An off-centre donor in a parabolic wire and a parallel magnetic field

The confinement has ω_x = 0.25 and ω_y = 0.25, and B = 0.5 lies along z. In effective atomic units and without spin, H = ½(p + A)² + 0.03125(x − 1)² + 0.03125y² − 1/r, with A = (−0.25y, 0.25x, 0). Enclose E, the lowest level with even parity under z → −z, in the 3D continuum.

Bounds, including intermediate ones, are rounded outwards (lower ones down, upper ones up). Gaps and percentages come from the printed numbers.

Expanded, H = H₀ − 1/r with H₀ = ½p² + 0.0625ρ² − 0.0625x + 0.25L_z + 0.03125, where ρ² = x² + y². Its normal modes have Ω⁴ − 0.375Ω² + 1/256 = 0, or Ω = 0.1036 and 0.6036, and motion along z is free. So its spectrum in the sector starts at E₀ ≈ 0.3536.

By the diamagnetic inequality, 0.47(p + A)² − 1/r ≥ −0.5/0.94. The rest of H is at least 0.0630, so E ≥ −0.4690. Giving 0.22p² to the attraction puts its level n = 1 at −0.5/0.44. Then H₀ − 0.22p² has Ω⁴ − 0.265Ω² + 5.625e-5 = 0, or Ω = 0.014575 and 0.51458; and a classical minimum of −11/96, so it's at least 0.1499. Together, E ≥ −0.9865. From above, the trial function e^(−λr) with nℓ, m = 1s, 0 has ⟨H⟩ = 0.5λ² − λ + 0.03125 + 0.125/λ², and λ = 1.2 gives E ≤ −0.3619.

To prove E ≥ ε, show that H − ε has no negative eigenvalue. For a share t of the kinetic energy, write H − ε = [t(p² + λ²)/2 − 1/r] + W. The bracket is diagonal in the Sturmians, which are Coulomb functions with the common exponent λ and ⟨1/r⟩ = 1. Its entries are tλn − 1, with n = radial nodes + ℓ + 1, so only the first few are negative. If W ≥ 0, then W ≥ WP(PWP)⁻¹PW for any projector P (Aronszajn), and with P on a few Sturmians that leaves a finite matrix. For one function φ, with w = ⟨s, Wφ⟩ on each Sturmian s, the determinant changes sign, so that one negative eigenvalue is lifted, if ⟨φ, Wφ⟩ + Σw²/(tλn − 1) < 0. Sturmians left out of a table have w = 0.

Take t = 0.47, λ = 1.3 and ε = −0.428. Then H₀ − 0.235p² has Ω⁴ − 0.2575Ω² + 1.40625e-5 = 0, or Ω = 0.00739075 and 0.507391; and a classical minimum of −47/192, so it's at least 0.012599. That is at least ε + tλ²/2 = −0.03085, so W ≥ 0. For the single Sturmian φ with nℓ, m = 1s, 0, which L_z annihilates,
  Wφ = [0.689/r − 0.38575 + 0.0625ρ² − 0.0625x]φ.
The table has each operator's element between s and φ at λ = 1. By scaling, w is their sum with the weights −0.38575/1.3 ≈ −0.29673, 0.0625/1.3³ ≈ 0.028448 and −0.0625/1.3² ≈ −0.036982, plus 0.689 for s = φ.
s (nℓ, m) | overlap | ρ² | x | w | tλn − 1 | w²/(tλn − 1)
1s, 0 | 1 | 2 | 0 | 0.4492 | −0.389 | −0.5187
2s, 0 | −√2/2 | −3√2 | 0 | 0.08913 | 0.222 | 0.03578
2p, 1 | 0 | 0 | −1 | 0.03698 | 0.222 | 0.006160
2p, −1 | 0 | 0 | 1 | −0.03698 | 0.222 | 0.006160
3s, 0 | 0 | 2√3 | 0 | 0.09855 | 0.833 | 0.01166
3p, 1 | 0 | 0 | 1/2 | −0.01849 | 0.833 | 4.1e-4
3p, −1 | 0 | 0 | −1/2 | 0.01849 | 0.833 | 4.1e-4
3d, 0 | 0 | −√6 | 0 | −0.06968 | 0.833 | 0.005829
4s, 0 | 0 | −1 | 0 | −0.02845 | 1.444 | 5.6e-4
4d, 0 | 0 | 1 | 0 | 0.02845 | 1.444 | 5.6e-4
The last column and ⟨φ, Wφ⟩ = 0.4492 add up to −0.0020 < 0. That lifts the bracket's only negative entry, so E ≥ −0.428.

A mixture φ = Σ c·s does better, at t = 0.37, λ = 1.8 and ε = −0.391. Then H₀ − 0.185p² has Ω⁴ − 0.2825Ω² + 2.6406e-4 = 0, or Ω = 0.030624 and 0.53062; and a classical minimum of −37/832, so it's at least 0.23615. That covers ε + tλ²/2 = 0.2084. With ⟨X⟩ for ⟨s, Xφ⟩ at λ = 1.8,
  w = ⟨s, Wφ⟩ = 1.134·n·c − 1.19775⟨1⟩ + 0.0625⟨ρ²⟩ − 0.0625⟨x⟩, as L_z annihilates φ.
s (nℓ, m) | c | ⟨1⟩ | ⟨ρ²⟩ | ⟨x⟩ | w | tλn − 1 | w²/(tλn − 1)
1s, 0 | 4 | 2.615 | 2.099 | 0 | 1.535 | −0.334 | −7.055
2s, 0 | −1 | −2.6825 | −5.3105 | 0 | 0.6131 | 0.332 | 1.132
2p, 1 | 0 | 0 | 0 | −1.889 | 0.1181 | 0.332 | 0.042
2p, −1 | 0 | 0 | 0 | 1.889 | −0.1181 | 0.332 | 0.042
3s, 0 | 0 | 0.6804 | 5.736 | 0 | −0.4564 | 0.998 | 0.2087
3p, 1 | 0 | 0 | 0 | 1.4903 | −0.09314 | 0.998 | 0.0087
3p, −1 | 0 | 0 | 0 | −1.4903 | 0.09314 | 0.998 | 0.0087
3d, 0 | 0 | 0 | −3.165 | 0 | −0.1978 | 0.998 | 0.039
4s, 0 | 0 | 0 | −2.868 | 0 | −0.1793 | 1.664 | 0.019
4p, 1 | 0 | 0 | 0 | −0.3451 | 0.02157 | 1.664 | 2.8e-4
4p, −1 | 0 | 0 | 0 | 0.3451 | −0.02157 | 1.664 | 2.8e-4
4d, 0 | 0 | 0 | 2.141 | 0 | 0.1338 | 1.664 | 0.011
5s, 0 | 0 | 0 | 0.5422 | 0 | 0.03389 | 2.33 | 4.9e-4
5d, 0 | 0 | 0 | −0.4537 | 0 | −0.02836 | 2.33 | 3.5e-4
Here Σ cw = 5.527 and the last column sums to −5.543. Their total is negative, so E ≥ −0.391.

Now P takes all Sturmians with n ≤ N. The upper bound is Rayleigh–Ritz's in the same shells, with its own λ, and both are checked in interval arithmetic.
N | functions | λ | t | lower | upper | gap/binding | seconds, given λ
1 | 1 | 1.3 | 0.47 | −0.427 | −0.361 | 0.090 | 0.02
2 | 4 | 1.6 | 0.43 | −0.3822 | −0.3715 | 0.015 | 0.04
3 | 10 | 2 | 0.32 | −0.3788 | −0.37603 | 0.0038 | 0.03
5 | 35 | 2 | 0.32 | −0.376833 | −0.376712 | 1.7e-4 | 0.04
7 | 84 | 2 | 0.32 | −0.3767601 | −0.3767552 | 6.7e-6 | 0.09
10 | 220 | 2 | 0.32 | −0.376757085 | −0.376757025 | 8.2e-8 | 0.3
With E₀ ≈ 0.3535533906, the binding energy obeys 0.730310415 ≤ E₀ − E ≤ 0.730310476, and relative gaps use its lower end. The earlier lower bounds fall short of the best upper one by 13% (diamagnetic inequality), 83% (shared kinetic energy), 7.0% (one-function projection) and 2.0% (mixture). For a host like CdTe (mass 0.1, permittivity 10) the energy unit is 27.2 meV, so this level lies about 19.9 meV below E₀ at 11.8 T.

Perturbation theory from −1/2 adds 5/32 at first order, and −43/768 (ℓ = 0), −9/1024 (ℓ = 1) and −5/384 (ℓ = 2) at second order. Its total, −0.4215, is below the best lower bound by 6.1% of the binding energy.

Keeping only the lowest angular momenta, at N = 5 and the same λ, with t searched afresh:
max ℓ | its weight in ψ at N = 10 (uncertified) | lower | upper
0 | 0.9897 | −0.3830 | −0.3696
1 | 0.0068 | −0.3788 | −0.3736
2 | 0.0033 | −0.37690 | −0.37656
3 | 9.9e-5 | −0.376847 | −0.376661

The best Ritz function's moments (uncertified), with the first trial's in brackets, are ⟨1/r⟩ ≈ 1.12 (1.20), ⟨x²⟩ ≈ 0.675 (0.694), ⟨y²⟩ ≈ 0.648 (0.694), ⟨z²⟩ ≈ 0.826 (0.694), ⟨x⟩ ≈ 0.126 (0) and ⟨L_z⟩ ≈ −0.00441 (0).

Other levels, bounded the same way:
sector | level | lower | upper | level − E ≥ | ≤
odd in z | 1 | 0.12397 | 0.12412 | 0.50072 | 0.50088

Varying the offset, which leaves E₀ the same:
offset | binding at least | at most
0.1 | 0.75738 | 0.75740
0.6 | 0.74780 | 0.74781
1 | 0.73031 | 0.73032
1.3 | 0.71148 | 0.71149